Free energy of a spin-1/2 Heisenberg cluster on a prism over a 5-gon

Quantum spins a, b, c, d, e, f, g, h, i, j of size 1/2 have H = ΣJ S·S′ = a·b + a·e + a·f + b·c + b·g + c·d + c·h + d·e + d·i + e·j + f·g + f·j + g·h + h·i + i·j. With ħ and Boltzmann's constant 1, bound F = −T ln Z at T = 1.

Bounds are rounded outwards (lower ones down, upper ones up), and the gaps between them come from the printed numbers.

There are 2¹⁰ = 1024 states. With X = S(S + 1) = 3/4, the means mₙ of Hⁿ over them are m₁ = 0, m₂ = ΣJ²XX′/3 = (15×(3/4)²)/3 = 45/16 and, with no triangles, m₃ = −ΣJ³XX′/6 = −(15×(3/4)²)/6 = −45/32. Exact integer traces give the next ones as 5625/256, −8295/256, 1137285/4096, −5829915/8192.

Adding angular momenta, b·(a + g) ≥ −1, e·(a + d + j) ≥ −5/4, f·(a + g + j) ≥ −5/4, c·(b + d + h) ≥ −5/4, i·(d + h + j) ≥ −5/4 and g·h ≥ −3/4, so H ≥ −27/4. Parallel spins give the ceiling 15/4.

Z/1024 is the mean over the spectrum of φ(x) = exp(−x), whose derivatives alternate in sign. A Gauss, Radau or Lobatto rule replaces the spectrum by a few weighted nodes with the same first K moments. It fixes none, one or both of those two ends as nodes, and the others are the roots of an orthogonal polynomial. By Hermite's remainder it overestimates Z if it has a node at −27/4, and otherwise underestimates it.
K = 2: Radau gives (5/86) φ(−27/4) + (81/86) φ(5/12) ≈ 49.65 + 0.62, so F ≥ −10.849.
   Radau gives (5/6) φ(−3/4) + (1/6) φ(15/4) ≈ 1.764 + 0.004, so F ≤ −7.501.
K = 3: Lobatto gives (5/206) φ(−27/4) + 0.8603 φ(−5/16) + (3/26) φ(15/4) ≈ 20.73 + 1.18 + 0.003, so F ≥ −10.019.
   Gauss, from the roots of 16x² + 8x − 45, gives 0.4263 φ((−1 − √46)/4) + 0.5737 φ((−1 + √46)/4) ≈ 2.983 + 0.135, so F ≤ −8.068.
K = 4: Radau, from the roots of 560x² − 176x − 1385, gives (95/12659) φ(−27/4) + 0.5296 φ(−1.423) + 0.4629 φ(1.738) ≈ 6.409 + 2.198 + 0.081, so F ≥ −9.094.
   Radau, from the roots of 112x² + 208x − 201, gives 0.26465 φ(−2.5586) + 0.6824 φ(0.7014) + (19/359) φ(15/4) ≈ 3.419 + 0.338 + 0.001, so F ≤ −8.255.
K = 5: Lobatto, from the roots of 27984x² + 28624x − 57517, gives 0.0035613 φ(−27/4) + 0.35852 φ(−2.0336) + 0.5984 φ(1.011) + 0.03956 φ(15/4) ≈ 3.042 + 2.740 + 0.218 + 0.001, so F ≥ −8.724.
   Gauss, from the roots of 912x³ + 1192x² − 6529x − 2070, gives 0.1283 φ(−3.279) + 0.6059 φ(−0.3041) + 0.2658 φ(2.276) ≈ 3.406 + 0.821 + 0.027, so F ≤ −8.379.
K = 6: Radau, from the roots of x³ + 0.12194x² − 6.7865x + 0.66121, gives 0.001574 φ(−27/4) + 0.20202 φ(−2.7131) + 0.5957 φ(0.09774) + 0.2007 φ(2.493) ≈ 1.344 + 3.046 + 0.540 + 0.017, so F ≥ −8.531.
   Radau, from the roots of x³ + 3.206x² − 3.632x − 5.679, gives 0.07074 φ(−3.770) + 0.4843 φ(−0.9774) + 0.4203 φ(1.541) + 0.02462 φ(15/4) ≈ 3.069 + 1.287 + 0.090 + 0.001, so F ≤ −8.423.

Twenty traces took 0.5 s. Gaps are relative to −T ln 1024 − F, which is 1.52 at the last row's midpoint, and some odd K are skipped.
K | F ≥ | F ≤ | gap
6 | −8.531 | −8.423 | 7.1%
7 | −8.472 | −8.440 | 2.1%
8 | −8.4550 | −8.4467 | 0.55%
9 | −8.4500 | −8.4481 | 0.13%
10 | −8.44907 | −8.44865 | 0.028%
12 | −8.448777 | −8.448761 | 0.0011%
14 | −8.44876560 | −8.44876517 | 2.8×10⁻⁵%
For the lower bound at K = 6, the bond-by-bond floor −45/4 gives −9.040, and the floor −5.64 from a certified diagonalization gives −8.488.

The susceptibility has χT = tr M²e^(−H/T)/Z, with M = ΣSᶻ. The same rules bound that trace, on the spectrum weighted by M², and it is divided by the opposite bound on Z. The mean of M² over all states is ΣX/3 = 5/2, that of M²H is (2/9)ΣJXX′ = 15/8, and higher powers of H give 255/32, 1545/128, 30625/512, 216715/2048. With K = 12:
T | F ≥ | F ≤ | χT ≥ | χT ≤
4 | −28.091 | −28.090 | 2.061 | 2.062
2 | −14.612 | −14.611 | 1.683 | 1.684
1 | −8.449 | −8.448 | 1.109 | 1.110
1/2 | −6.211 | −6.201 | 0.50 | 0.53
1/4 | −5.98 | −5.63 | 0.03 | 1.07